Weighted clusters for the spin-1 bilinear-biquadratic model on the Pt₃O₄ net, J = −1, b = 1.5

Spins 1 sit on the infinite Pt₃O₄ net (four- and three-coordinated sites). Its 3D cell has 14 sites (A1 to A6, B1 to B8), and B2(0,1,0) is B2 shifted by (0,1,0) cells. Each cell's 24 bonds are equivalent, with J = −1: A1–B1, A1–B2, A1–B3, A1–B4, A2–B2(0,1,0), A2–B3, A2–B6, A2–B8(0,1,0), A3–B1(0,−1,0), A3–B4, A3–B5, A3–B7, A4–B5, A4–B6, A4–B7(0,1,0), A4–B8, A5–B2, A5–B4(0,0,1), A5–B5(1,0,1), A5–B8(1,0,0), A6–B1, A6–B3(0,0,−1), A6–B6(1,0,−1), A6–B7(1,1,0).
H = Σ J [Sᵢ·Sⱼ + b (Sᵢ·Sⱼ)²] counts each bond once, with b = 1.5 and ħ = 1. Bound the ground-state energy per site, e.

Bounds are rounded outwards (lower ones down, upper ones up). Unless stated otherwise, gaps and percentages come from the printed numbers.

Let c be the mean of ⟨S·S⟩ over the bonds and q that of ⟨(S·S)²⟩ over the bonds. Then e = −(12/7)c − (18/7)q. One bond has S·S = −2, −1, 1 at total spin 0, 1, 2, with levels −4, −0.5, −2.5. Term by term, e ≥ −(12/7) × 4 > −6.8572.

Any state bounds e from above. These repeat a unit along the given cell vectors, perhaps with commuting or disjoint gates on top, so that interval arithmetic can evaluate them on the infinite lattice.
optimized unit | repeated by | e ≤
14 unentangled spins | (1,0,0) (0,1,0) (0,0,1) | −5.1428
one 10-site and one 4-site cluster | (1,0,0) (0,1,0) (0,0,1) | −5.2121
two 10-site and two 4-site clusters joined by eight 3-site and two 2-site gates | (1,0,0) (0,1,0) (0,0,2) | −5.2551

For Anderson's cluster bound, spread one cell's total couplings, −24 for c and −36 for q, over the matching terms in a cluster, to make an operator W. Averaged over its symmetry copies, ⟨W⟩ = 14e in the ground state, so e ≥ λ/14 for its lowest eigenvalue λ. The weights can be tuned, and other terms added with weights that cancel over equivalent places, since neither changes that average. These are six of 34 clusters tried with tuned weights, each the best trade-off of bound and simplicity in its size range, except V, picked as a weaker contrast:
I, B1 with its three neighbours: B1, A1, A6, A3(0,1,0)
II, A1 with its four neighbours: A1, B1, B2, B3, B4
III, B1 with its three neighbours and three further sites: B1, A1, B2, A6, A3(0,1,0), B3, B4
IV, A1 with three of its four neighbours and four further sites: A1, B1, B3, B4, A2, A5(0,0,−1), A3, A6(0,0,1)
V, an octagon: A1, B2, A2(0,−1,0), B8, A4, B5, A3, B4
VI, a bond with its five neighbours and two further sites: A1, B1, B2, B3, B4, A6, A3(0,1,0), B7(0,1,0), B7(1,1,0)

The table has certified lower bounds on e, with the number of free weights in brackets. The gap is from a row's best bound to the best trial state's energy, relative to 1.8265, that state's depth below the infinite-temperature energy −24/7.
cluster | sites | bonds | equal weights | tuned weights | added pair terms | added four-site terms | gap | seconds
I | 4 | 3 | −5.7143 | none free | none free | none free | 25% | <0.1
II | 5 | 4 | −5.5170 | none free | none free | none free | 14% | <0.1
III | 7 | 6 | −5.5105 | −5.4527 (6) | −5.4412 (12) | −5.4412 (18) | 10% | 0.8
IV | 8 | 7 | −5.5589 | −5.4773 (6) | −5.4668 (14) | −5.4668 (39) | 12% | 3
V | 8 | 8 | −5.6234 | none free | none free | none free | 20% | <0.1
VI | 9 | 8 | −5.5635 | −5.4331 (8) | −5.4049 (20) | not run | 8.2% | 5
On VI, tuned weights close 42% of the gap from −5.5635 and added pair terms 9.1%. The 7 sites of III beat the 8 of V by 0.1822.

Number the sites of III from 1 to 7. Each row's terms share its weight evenly.
for | terms | equal weight | mean in a ground state of that W | tuned weight
c | 1–2 | −4 | −0.178 | −16
c | 1–4, 1–5 | −8 | −0.727 | −3.7
c | 2–3 | −4 | −0.531 | −1.4
c | 2–6, 2–7 | −8 | −0.531 | −2.9
q | 1–2 | −6 | 2.026 | −18.6
q | 1–4, 1–5 | −12 | 2.706 | −6.6
q | 2–3 | −6 | 2.523 | −3.6
q | 2–6, 2–7 | −12 | 2.523 | −7.2
Equal weights let q be 2.026 on 1–2 but 2.706 on the equivalent 1–4. Tuning gives these two terms the weights −19 and −3.3, and both means become 2.409 in a mixture of the tuned W's lowest states. For total Sᶻ = 0, 1, 2, 3, 4, W's lowest levels are −76.3374, −76.3374, −74.8510, −74.8510, −70.9327, and no other sector goes below the least of them. With these rounded weights, interval Cholesky factorization proves W ≥ −76.3374, so e ≥ −5.4527.

That optimum still tells apart operators that the lattice makes equivalent. Added terms equalize the sets (a), (b) and (c) in turn, each the best of up to four tried, using three of the six further free weights.
set | added terms | mean just before its turn | weight
(a) | (S·S)² on 2–4, 2–5 | 2.108 | −4.7
(a) | (S·S)² on 4–5 | 2.287 | 4.7
(b) | (S·S)² on 1–6, 1–7 | 2.194 | −1.1
(b) | (S·S)² on 3–6, 3–7 | 2.237 | 1.1
(c) | S·S on 2–4, 2–5 | −0.133 | −3.8
(c) | S·S on 4–5 | −0.115 | 3.8
The eight earlier weights are now 0, −11.5, −8.9, −3.6, −3.6, −13.5, −10.7, −8.2. With this rounding, W ≥ −76.2163, so e ≥ −5.4441, a gain of 0.0086. With unrounded weights, the three steps bring 39%, 20% and 41% of the gain. The table's −5.4412 comes from a separate certificate, with all twelve free weights tuned to seven decimals.

The best lower bound is the table's entry for VI with added pair terms, whose certificate isn't printed. So −5.4049 ≤ e ≤ −5.2551, which is 0.1123 to 0.2621 below the unentangled state's −5.1428.
uncertified mean | optimum of cluster VI | best trial state | difference × coefficient in e
c | −0.3876 | −0.2523 | −0.2319
q | 2.3603 | 2.2119 | 0.3816
The last column adds up to 0.1497, which differs from cluster VI's gap of 0.1498 owing to rounding.

Retuning cluster III, without added terms, at other values of b gives these bounds, beside its uncertified means:
b | e ≥ | c | q
0 | −1.7143 | 1.00 | 1.00
0.5 | −2.5715 | 1.00 | 1.00
1 | −3.4286 | 0.26 | 1.74
2 | −7.5367 | −0.50 | 2.45
2.5 | −9.6431 | −0.54 | 2.46
3.5 | −13.8834 | −0.58 | 2.48
Used as a trial state at another b, the original ground state has energy e + (−(12/7)q)(b − 1.5), which can't be below that row's bound. Since e ≤ −5.2551, b = 3.5 gives q ≤ (−13.8834 + 5.2551)/(−24/7) ≤ 2.517 and b = 1 gives q ≥ (−3.4286 + 5.2551)/(6/7) ≥ 2.130.